Necessary and sufficient conditions for the tail 1/r⁸ with interior r² to bind

In the continuum in three dimensions, H = −∇² − g v(r) (ħ = 1, mass ½), with v(r) = r² for r < 1 and v(r) = 1/r⁸ beyond. For angular momenta ℓ = 0, 1, 2, 3, 5, 6 and 15, bound the coupling at which the first bound state appears.

Bounds and their coefficients are rounded outwards (lower bounds down, sufficient couplings up). The table of lower bounds and the errors come from the printed numbers.

With t = ln r and λ = ℓ + ½, a sector binds exactly when some w(t), which stands for √r times the radial function, has ∫(w′² + λ²w²) dt < g∫q w² dt, where q = r²v. Hölder's inequality and the sharp Sobolev inequality on the line then require g^p I(p) ≥ C(2λ)^(2p−1), with I(p) = ∫q^p dt and C = p^p Γ(p)²/((p − 1)^(p−1) Γ(2p)) (Glaser–Martin–Grosse–Thirring). p = 1 is Bargmann's condition.

I(1) = ∫₀¹ r³ dr + ∫₁^∞ dr/r⁷ = 1/4 + 1/6 = 5/12 ≈ 0.416667, so g ≥ 24λ/5
I(5/4) ≈ 0.333333, so g ≥ 6.2095λ^(6/5)
I(3/2) ≈ 0.277778, so g ≥ 5.9985λ^(4/3)
I(2) = ∫₀¹ r⁷ dr + ∫₁^∞ dr/r¹³ = 1/8 + 1/12 = 5/24 ≈ 0.208333, so g ≥ 5.0596λ^(3/2)
I(3) = ∫₀¹ r¹¹ dr + ∫₁^∞ dr/r¹⁹ = 1/12 + 1/18 = 5/36 ≈ 0.138889, so g ≥ 3.7286λ^(5/3)
I(4) = ∫₀¹ r¹⁵ dr + ∫₁^∞ dr/r²⁵ = 1/16 + 1/24 = 5/48 ≈ 0.104167, so g ≥ 3.0203λ^(7/4)
I(6) = ∫₀¹ r²³ dr + ∫₁^∞ dr/r³⁷ = 1/24 + 1/36 = 5/72 ≈ 0.0694444, so g ≥ 2.3271λ^(11/6)
p → ∞ is Hardy's bound. q peaks at r = 1, and q ≤ 1 gives g ≥ λ².

The resulting lower bounds on g are:
ℓ | p = 1 | 5/4 | 3/2 | 2 | 3 | 4 | 6 | ∞
0 | 2.40 | 2.702 | 2.38 | 1.78 | 1.17 | 0.897 | 0.653 | 0.250
1 | 7.20 | 10.10 | 10.29 | 9.29 | 7.32 | 6.14 | 4.89 | 2.25
2 | 12.0 | 18.6 | 20.35 | 19.99 | 17.1 | 15.0 | 12.4 | 6.25
3 | 16.8 | 27.9 | 31.8 | 33.12 | 30.0 | 27.0 | 23.1 | 12.2
5 | 26.4 | 48.0 | 58.2 | 65.2 | 63.8 | 59.6 | 52.9 | 30.2
6 | 31.2 | 58.6 | 72.7 | 83.8 | 84.4 | 79.9 | 71.9 | 42.2
15 | 74.4 | 166 | 231 | 308 | 359.2 | 365.7 | 354 | 240

Martin's s-wave condition is g² ∫v dr ∫r²v dr ≥ 1. Here ∫v dr = 1/3 + 1/7 = 10/21 ≈ 0.476190 and ∫r²v dr = 1/5 + 1/5 = 2/5 = 0.4, so g ≥ 2.29.

Any trial w gives a sufficient coupling, the left side's integral over the right's. Calogero's has a kink at r = R, and the Sobolev optimizers are smooth.
ℓ = 0: √min(r/R, R/r) with R = 0.97 gives 1/0.34387, or 2.91. √sech(ln(r/0.93)) gives (3π/8)/0.400917, or 2.94.
ℓ = 1: min(r/R, R/r)^(3/2) with R = 0.98 gives 3/0.25517, or 11.8. √sech(3 ln(r/0.95)) gives (9π/8)/0.337720, or 10.466.
ℓ = 2: min(r/R, R/r)^(5/2) with R = 0.98 gives 5/0.20311, or 24.7. √sech(5 ln(r/0.96)) gives (15π/8)/0.283037, or 20.812.
ℓ = 3: min(r/R, R/r)^(7/2) with R = 0.98 gives 7/0.16871, or 41.5. sech(7 ln(r/0.96)/2) gives (28/3)/0.277168, or 33.68.
ℓ = 5: min(r/R, R/r)^(11/2) with R = 0.99 gives 11/0.12603, or 87.3. sech(11 ln(r/0.97)/2) gives (44/3)/0.2196266, or 66.79.
ℓ = 6: min(r/R, R/r)^(13/2) with R = 0.99 gives 13/0.11192, or 116.2. sech(13 ln(r/0.98)/2) gives (52/3)/0.198517, or 87.32.
ℓ = 15: min(r/R, R/r)^(31/2) with R = 1 gives 31/0.055598, or 558. sech³(31 ln(r/0.98)/6) gives (1984/35)/0.153359, or 369.63.

A validated node count gives the true thresholds, and relative errors are measured from the middle of its interval. The table has them for the better upper bound and for the best finite p above. Its last columns share out the latter's loss, unless that is negligible, between the two inequalities, in the true state (uncertified).
ℓ | between | upper bound's error | p | its error | Hölder's share | Sobolev's
0 | 2.7711 and 2.7712 | 5.0% | 5/4 | 2.5% | 73% | 27%
1 | 10.4231 and 10.4232 | 0.41% | 3/2 | 1.3% | 77% | 23%
2 | 20.7206 and 20.7207 | 0.44% | 3/2 | 1.8% | 81% | 19%
3 | 33.542 and 33.543 | 0.41% | 2 | 1.3% | 79% | 21%
5 | 66.473 and 66.474 | 0.48% | 2 | 1.9% | 80% | 20%
6 | 86.489 and 86.490 | 0.96% | 3 | 2.4% | 72% | 28%
15 | 368.828 and 368.829 | 0.22% | 4 | 0.85% | 82% | 18%